Sum-rule bounds on the π polarizability of chlorobenzene

Chlorobenzene, C₆H₅Cl, is the planar ring C(Cl)–CH–CH–CH–CH–CH, numbered 1 to 6 in that order, with Cl7 on C1. The ring atoms lie on a circle in the yz plane, with z pointing from its centre to C1 and numbers increasing from +z towards +y, and outside bonds are radial. Its bonds, and their symmetric copies, are C1–C2 = 1.40, C2–C3 = 1.40, C3–C4 = 1.40, C1–Cl7 = 1.75 and C–H = 1.09 Å. Ĥ is the Coulomb Hamiltonian of 8 π electrons (50 more are frozen) in 7 orbitals: π₁² π₂² π₃² π₄² of Hartree–Fock (RHF) in cc-pVDZ, and the 3 virtual π combinations closest to the STO-3G space. Its rounded integrals define a finite-basis problem, not the continuum one. Energies are in Eh, with totals counted from E(RHF) = −689.641 Eh. The Fock levels are π₁ −0.540 (26% each on C1 and Cl7), π₂ −0.467 (58% on Cl7), π₃ −0.349, π₄ −0.335 (29% on C4), π₅ 0.219, π₆ 0.224 and π₇ 0.445. Percentages are uncertified weights of orbitals on atoms and, below, of vectors in excitations i → a of the RHF determinant (only the largest are listed).

ψ is the lowest of 260 ¹A₁ states (in C₂v). An excited state n, at ω above it, has strength s = |⟨n|Z|ψ⟩|², where Z sums the electrons' coordinates. Bound α_zz = 2Σs/ω, and likewise α_yy, in atomic units, from the sums m_k = Σsωᵏ, which are expectation values in ψ, and a sharp floor under ω. Bounds are rounded outwards. Widths are taken from the printed bounds; other table entries, intermediate steps and diagnostics use unrounded values.

Z takes ψ into 259 excited ¹A₁ states, as 50% π₄ → π₅ and 40% π₃ → π₆. The lowest (18% π₂ → π₅) has ω ≥ Δ = 0.373. Both ψ and Δ come from an untimed diagonalization, and are then verified. The sums are m₀ = 5.08473, m₁ = 2.16830, m₂ = 0.946053 and m₃ = 0.432169. Putting every ω at Δ gives Unsöld's α_zz ≤ 2m₀/Δ = 10.169/0.373 ≈ 27.3. The mean is a₁ = m₁/m₀ = 0.42643, so by convexity α_zz ≥ 10.169/0.42643 ≈ 23.84. With the variance b₁² = m₂/m₀ − a₁² ≈ 0.00421, the worst case is a 2×2 matrix with elements a₁, b₁ and a* that has one level at Δ. That needs a* = 0.373 + 0.00421/(0.42643 − 0.373) ≈ 0.4518, so α_zz ≤ 10.169/(0.42643 − 0.00421/0.4518) < 24.39. From m₃ the true element is a₂ ≈ 0.9156, and 10.169/(0.42643 − 0.00421/0.9156) ≈ 24.10 is a lower bound again. In general the sums through m_2k fix k Lanczos steps, and α_zz = 2m₀/(a₁ − b₁²/(a₂ − b₂²/…)). As the derivatives of 1/ω alternate in sign, this is too low when cut off after a_k (Gauss), and too high when closed by the a* that puts a pole at Δ (Radau):
k | a_k | b_k | a* | α_zz ≥ | ≤ | width/middle
1 | 0.4264 | 0.06490 | 0.4518 | 23.84 | 24.39 | 2.3%
2 | 0.9156 | 0.2157 | 0.4734 | 24.107 | 24.140 | 0.14%
3 | 1.154 | 0.4555 | 0.6781 | 24.1198 | 24.1246 | 0.020%

The 3 steps take 0.5 ms. At k = 2, Gauss puts the rounded strengths 5.000 at 0.418 and 0.085 at 0.924, and Radau 1.057 at 0.373, 3.974 at 0.433 and 0.054 at 1.010. The uncertified spectrum's main lines are 0.0254 at 0.374 (18% π₂ → π₅), 0.305 at 0.378 (64% π₄ → π₅) and 4.63 at 0.420 (62% π₃ → π₆). Radau's pole at Δ gives 23% of its bound, but the real level only 0.56% of α_zz. The upper side has 51% of the unrounded slack. The oscillator strengths sum to 2m₁ = 4.34, against 8 active electrons.

Y takes ψ into 230 excited ¹B₂ states, as 46% π₃ → π₅ and 41% π₄ → π₆. The lowest (39% π₃ → π₅) has ω ≥ Δ = 0.239. Here m₀ = 4.412, so α_yy ≤ 8.824/0.239 ≈ 37.0, and then:
k | a_k | b_k | a* | α_yy ≥ | ≤ | width/middle
1 | 0.4377 | 0.06729 | 0.2618 | 20.16 | 20.99 | 4.0%
2 | 0.8995 | 0.2159 | 0.3121 | 20.394 | 20.443 | 0.24%
3 | 1.029 | 0.4144 | 0.4786 | 20.4074 | 20.4148 | 0.036%

By each table's last row, the difference α_zz − α_yy lies in [3.7050, 3.7172], and its sign is settled at k = 1. At a frequency ν < 0.373, 2/ω becomes 1/(ω − ν) + 1/(ω + ν). At k = 3, the ν² coefficient of α_zz lies in [137.62, 137.98], and α_zz(ν) in:
ν | k = 1 | k = 2 | k = 3
0.11 | [25.54, 26.34] | [25.890, 25.949] | [25.909, 25.920]
0.22 | [32.4, 35.0] | [33.28, 33.57] | [33.347, 33.414]
0.34 | [65.4, 111.0] | [70.9, 81.7] | [71.5, 75.3]